Ground-state bootstrap of coupled anharmonic modes

On the whole of ℝ², with ħ = 1, H = ½(p_x² + p_y²) + V and
  V = 0.25x⁴ + y² + 0.1y⁴ − 0.25x²y² − 0.5xy.
Bound the ground energy E₀ on both sides.

Bounds, including derived ones, are rounded outwards (lower ones down, upper ones up). Widths, growth factors and percentages come from the printed numbers, and keep two significant digits.

The ground state is invariant under (x, y) → (−x, −y). The partial derivatives of V are
  V_x = x³ − 0.5xy² − 0.5y
  V_y = −0.5x²y + 0.4y³ − 0.5x + 2y
Stationarity, ⟨[H, O]⟩ = 0, gives
  O = xp_x: ⟨p_x²⟩ = ⟨x⁴⟩ − 0.5⟨x²y²⟩ − 0.5⟨xy⟩
  O = yp_y: ⟨p_y²⟩ = −0.5⟨x²y²⟩ + 0.4⟨y⁴⟩ − 0.5⟨xy⟩ + 2⟨y²⟩
  O = xp_y − yp_x: −1.5⟨x³y⟩ + 0.9⟨xy³⟩ − 0.5⟨x²⟩ + 2⟨xy⟩ + 0.5⟨y²⟩ = 0
So E₀ = ⟨ε⟩, with ε = 0.75x⁴ − 0.75x²y² + 0.3y⁴ − xy + 2y².

Every state has ⟨O†O⟩ ≥ 0, and the ground state also has ⟨O†[H, O]⟩ ≥ 0, as O cannot lower its energy. For O = ∂_x + W, with a polynomial W, these are ⟨P⟩ ≥ 0 and ⟨N⟩ ≥ 0, where
  P = xV_x + W² − W_x, N = ½V_xx − 2WV_x + 0.5|∇W|², and likewise in the other variables.

From below:
  O = ∂_x + 0.7x − 0.25y: P₁ = x⁴ − 0.5x²y² + 0.49x² − 0.85xy + 0.0625y² − 0.7
  O = ∂_y − 0.25x + 1.3y: P₂ = −0.5x²y² + 0.4y⁴ + 0.0625x² − 1.15xy + 3.69y² − 1.3
  ε − 0.5P₁ − 0.5P₂ = 0.25x⁴ − 0.25x²y² + 0.1y⁴ − 0.27625x² + 0.12375y² + 1
This equals 0.915 + vᵀGv, where the positive pivots of G's Gaussian elimination show that it is a sum of squares:
  v = (y², x², 1), G = [0.1, −0.125, 0.061875; −0.125, 0.25, −0.138125; 0.061875, −0.138125, 0.085], pivots ≈ 0.10, 0.094, 0.0073
Hence E₀ ≥ 0.915.

From above:
  O = ∂_x + 1.8x: N₃ = −3.6x⁴ + 1.8x²y² + 1.5x² + 1.8xy − 0.25y² + 1.62
  O = ∂_y + 1.4y: N₄ = 1.4x²y² − 1.12y⁴ − 0.25x² + 1.4xy − 5y² + 1.98
  −ε − 0.27N₃ − 0.44N₄ = 0.222x⁴ − 0.352x²y² + 0.1928y⁴ − 0.295x² − 0.102xy + 0.2675y² − 1.3086
This equals −1.47 + Σ vᵀGv:
  v = (y², x², 1), G = [0.1928, −0.176, 0.09875; −0.176, 0.222, −0.1675; 0.09875, −0.1675, 0.1614], pivots ≈ 0.19, 0.061, 0.013
  v = (y, x), G = [0.07, −0.051; −0.051, 0.04], pivots ≈ 0.070, 0.0028
Hence E₀ ≤ 1.47.

Give weight 1 to x and y and weight 2 to each momentum. Both conditions, for all O up to a total weight, and stationarity, for products of two such O, form a semidefinite program in the moments. Its least and greatest ⟨H⟩ bound E₀, and its duals are checked exactly. The width between the bounds is relative to the zero-point energy, E₀ − min V ≈ 1.11.

constraints | free moments | lower | upper | width | seconds
⟨V⟩ with position moments only | 8 | −0.0042 | none | — | 0.01
weight 2, without ⟨O†[H, O]⟩ ≥ 0 | 7 | 0.924 | none | — | 0.01
weight 2 (8 operators) | 7 | 0.924 | 1.378 | 0.41 | 0.03
weight 3 (16 operators) | 15 | 1.1006 | 1.125 | 0.022 | 0.05
weight 4 (30 operators) | 24 | 1.102770 | 1.10322 | 4.1×10⁻⁴ | 0.1
weight 5 (50 operators) | 39 | 1.10278197 | 1.10278251 | 4.9×10⁻⁷ | 0.5
weight 6 (80 operators) | 55 | 1.10278199 | 1.10278201 | 1.8×10⁻⁸ | 2

Trial states give E₀ ≤ 1.123 (Hartree product) and E₀ ≤ 1.10278200 (44 oscillator states a variable). The bootstrap's upper bound passes the first at weight 4.

With constraints left out at weight 4, each bound's distance from the opposite end of the best interval, [1.10278199, 1.10278200], grows by the factor in brackets:

restriction | lower | upper
no product of two momenta | 1.10267 (×9.3) | 1.10327 (×1.1)
no O above weight 2 mixes variables | 1.1015 (×110) | 1.1084 (×13)
⟨O†O⟩ only without momenta | 0.960 (×12000) | 1.151 (×110)
⟨O†[H, O]⟩ ≥ 0 only to weight 3, stationarity kept | 1.1006 (×180) | 1.125 (×51)
no O of weight 4 acts on y | 1.10256 (×19) | 1.1080 (×12)

The same constraints bound other means. The further columns are uncertified.

mean of | certified at weight 4 | a loose optimum at weight 2, without ⟨O†[H, O]⟩ ≥ 0 | Hartree product state
x² | [0.5019, 0.5040] | 0.76 | 0.48
y² | [0.35763, 0.35779] | 0.41 | 0.34
xy | [0.07830, 0.07871] | 0.14 | 0 within 10⁻⁴
x⁴ | [0.67172, 0.67231] | 0.58 | 0.62
p_x² | [0.53227, 0.53275] | 0.35 | 0.54

The covariance of x and y is in [0.07830, 0.07871], so they are correlated. The variance of x is at least 0.501, so the dipole sum rule makes its polarizability at least 4 × 0.501² ≥ 1.004. A Gaussian with variances 0.46 and 0.34 gives E₀ ≤ 1.1337, above the best upper bound by 2.8% of the zero-point energy.